Casimir bounds for Fe₄Mn₂ as an offset stack of two triangles

Sites 1, 6 are Mn³⁺ (s = 2); sites 2, 3, 4, 5 are Fe³⁺ (s = 5/2). H = Σ J Sᵢ·Sⱼ over 9 bonds (model values, cm⁻¹):
J = 60 on 3–4
J = 50 on 2–3, 4–5
J = 20 on 2–4, 3–5
J = 10 on 1–2, 1–3, 4–6, 5–6
Bound E₀, the lowest of its 32,400 energies, by splitting H into solvable pieces.

Bounds are rounded outwards (lower ones down, upper ones up). Gaps, the slack and its shares come from the printed numbers.

If H is a sum of pieces, E₀ is at least the sum of their lowest eigenvalues. S(A) sums the spins on the sites A, so S(A)² = Σ s(s+1) + 2Σ Sᵢ·Sⱼ. Two such spins of sizes a and b, coupled to c (written a ⊗ b → c), have S(A)·S(B) = [c(c+1) − a(a+1) − b(b+1)]/2. Images are under (1 6)(2 5)(3 4).

Minimizing each bond, E₀ ≥ −4×10×2×(5/2 + 1) − 2×50×(5/2)×(5/2 + 1) − 2×20×(5/2)×(5/2 + 1) − 60×(5/2)×(5/2 + 1) = −2030. That would need S₃·S(1,2,4,5) = −7 − 3×8.75 = −33.25, below its minimum −26.25.

A star is a site with some of its neighbours. A linear program shares the couplings among stars:
  10 S₃·S(1,2,5) ≥ −10×(5/2)×(7 + 1) = −200; likewise S₄·S(2,5,6)
  10 S₃·S(2,4,5) ≥ −10×(5/2)×(15/2 + 1) = −212.5; likewise S₄·S(2,3,5)
  10 S₂·S(1,3) ≥ −10×(5/2)×(9/2 + 1) = −137.5; likewise S₅·S(4,6)
  20 S₃·S(2,4) ≥ −20×(5/2)×(5 + 1) = −300; likewise S₄·S(3,5)
Pairs in several pieces get their full J: 20 + 3×10 = 50 on 2–3; 2×10 = 20 on 2–4; 2×20 + 2×10 = 60 on 3–4 (and pairs equivalent by symmetry). So E₀ ≥ −2×200 − 2×212.5 − 2×137.5 − 2×300 = −1700. No weights do better: ⟨Sᵢ·Sⱼ⟩ = −5 on 1–2, 1–3, 4–6, 5–6; −8.75 on 2–3, 4–5; −6.25 on 2–4, 3–4, 3–5 obeys all such inequalities at this energy. But it makes S(2,3,4)² = 26.25 + 2×(−8.75 − 2×6.25) = −16.25, below its minimum 0.75.

Adding triangles:
  5 S(1,2,3)² ≥ 0; likewise S(4,5,6)²
  10 S(2,3,4)² ≥ 10×(1/2)×(3/2) = 7.5; likewise S(3,4,5)²
  10 S₃·S(2,4) ≥ −10×(5/2)×(5 + 1) = −150; likewise S₄·S(3,5)
  10 S₂·S₃ ≥ −10×(5/2)×(5/2 + 1) = −87.5; likewise S₄·S₅
Pairs in several pieces get their full J: 20 + 3×10 = 50 on 2–3; 2×20 + 2×10 = 60 on 3–4 (and pairs equivalent by symmetry). Subtract the squares' s(s+1) terms, 10×6 + 80×8.75 = 760. So E₀ ≥ 2×7.5 − 2×150 − 2×87.5 − 760 = −1220. Bicliques such as S(1,4)·S(2,3) gain nothing.

S(A)², S(B)² and S(A)·S(B) commute, so mixed pieces are solvable too, bonded or not:
  10 S(1,4)·S(2,3) + 15 S(2,3)² is least at 9/2 ⊗ 1 → 7/2: 10×(−5.5) + 15×2 = −25 [2 images]
  20 S₃·S(2,4) + 5 S(2,4)² is least at 5/2 ⊗ 5 → 5/2: 20×(−15) + 5×30 = −150 [2 images]
Pairs in several pieces get their full J: 30 + 20 = 50 on 2–3; 2×10 = 20 on 2–4; 2×20 + 2×10 = 60 on 3–4 (and pairs equivalent by symmetry). Subtract the squares' s(s+1) terms, 80×8.75 = 700. So E₀ ≥ −2×25 − 2×150 − 700 = −1050.

Any state's mean energy bounds E₀ from above. A collinear state with 2, 4 down frustrates 1–3, 2–4, 3–5, 5–6 and gives −375 − 2×312.5 − 2×50 + 2×50 + 2×125 = −750. In a coupled state Sᵢ acts as gᵢS(A) (projection theorem), with g = 1 at first. Joining A to B adds the energy K times the product S(A)·S(B), where K = Σ J gᵢgⱼ over the bonds between them:
  S₁ with S₆, 2 ⊗ 2 → 1: product (2 − 6 − 6)/2 = −5, K = 0, energy 0; g scales by 1/2 and 1/2.
  S(1,6) with S₅, 1 ⊗ 5/2 → 3/2: product (3.75 − 2 − 8.75)/2 = −3.5, K = 10×(1/2) = 5, energy −17.5; g scales by (2 − 3.5)/3.75 = −2/5 and 7/5.
  S(1,5,6) with S₄, 3/2 ⊗ 5/2 → 1: product (2 − 3.75 − 8.75)/2 = −5.25, K = 50×(7/5) + 10×(−1/5) = 68, energy −357; g scales by (3.75 − 5.25)/2 = −3/4 and 7/4.
  S(1,4,5,6) with S₃, 1 ⊗ 5/2 → 3/2: product (3.75 − 2 − 8.75)/2 = −3.5, K = 10×(3/20) + 60×(7/4) + 20×(−21/20) = 85.5, energy −299.25; g scales by (2 − 3.5)/3.75 = −2/5 and 7/5.
  S(1,3,4,5,6) with S₂, 3/2 ⊗ 5/2 → 1: product (2 − 3.75 − 8.75)/2 = −5.25, K = 10×(−3/50) + 50×(7/5) + 20×(−7/10) = 55.4, energy −290.85.
So E₀ ≤ −17.5 − 357 − 299.25 − 290.85 = −964.6, with S = 1.

method | certified E₀ | relative gap to −1007.4
9 bonds | ≥ −2030.0 | 102%
+ 32 stars | ≥ −1700.0 | 69%
+ 4 triangles | ≥ −1220.0 | 21%
+ 3 bicliques | ≥ −1220.0 | 21%
4 pieces as above | ≥ −1050.0 | 4.2%
SDP, ⟨O†O⟩ ≥ 0 for O linear in the spins (9 moments, <0.1 s) | ≥ −1116.1 | 11%
SDP, O quadratic (75 moments, <0.1 s) | ≥ −1011.7 | 0.43%
collinear | ≤ −750.0 | 26%
coupled | ≤ −964.6 | 4.2%
diagonalization (blocks ≤ 470, 0.3 s) | −1007.5 to −1007.4 | 0

Uncertified ⟨Sᵢ·Sⱼ⟩, averaged over images, in the ground state (coupled state in brackets): −4.18 (−0.72) on 1–2, 1.41 (0.26) on 1–3, −7.04 (−7.35) on 2–3, 2.69 (3.68) on 2–4, −5.93 (−6.13) on 3–4. The last split's slack, −1007.4 + 1050 = 42.6, divides among its pieces by how far their means in that state (from unrounded correlations) exceed their minima:
piece | mean | minimum | share with images
10 S(1,4)·S(2,3) + 15 S(2,3)² | −8.7 | −25 | 77%
20 S₃·S(2,4) + 5 S(2,4)² | −145.0 | −150 | 23%

Diagonalization finds S = 2 for the ground state, not the coupled state's 1. It puts other total spins, led by 1, above −1003.1, so at least 4.3 cm⁻¹ higher.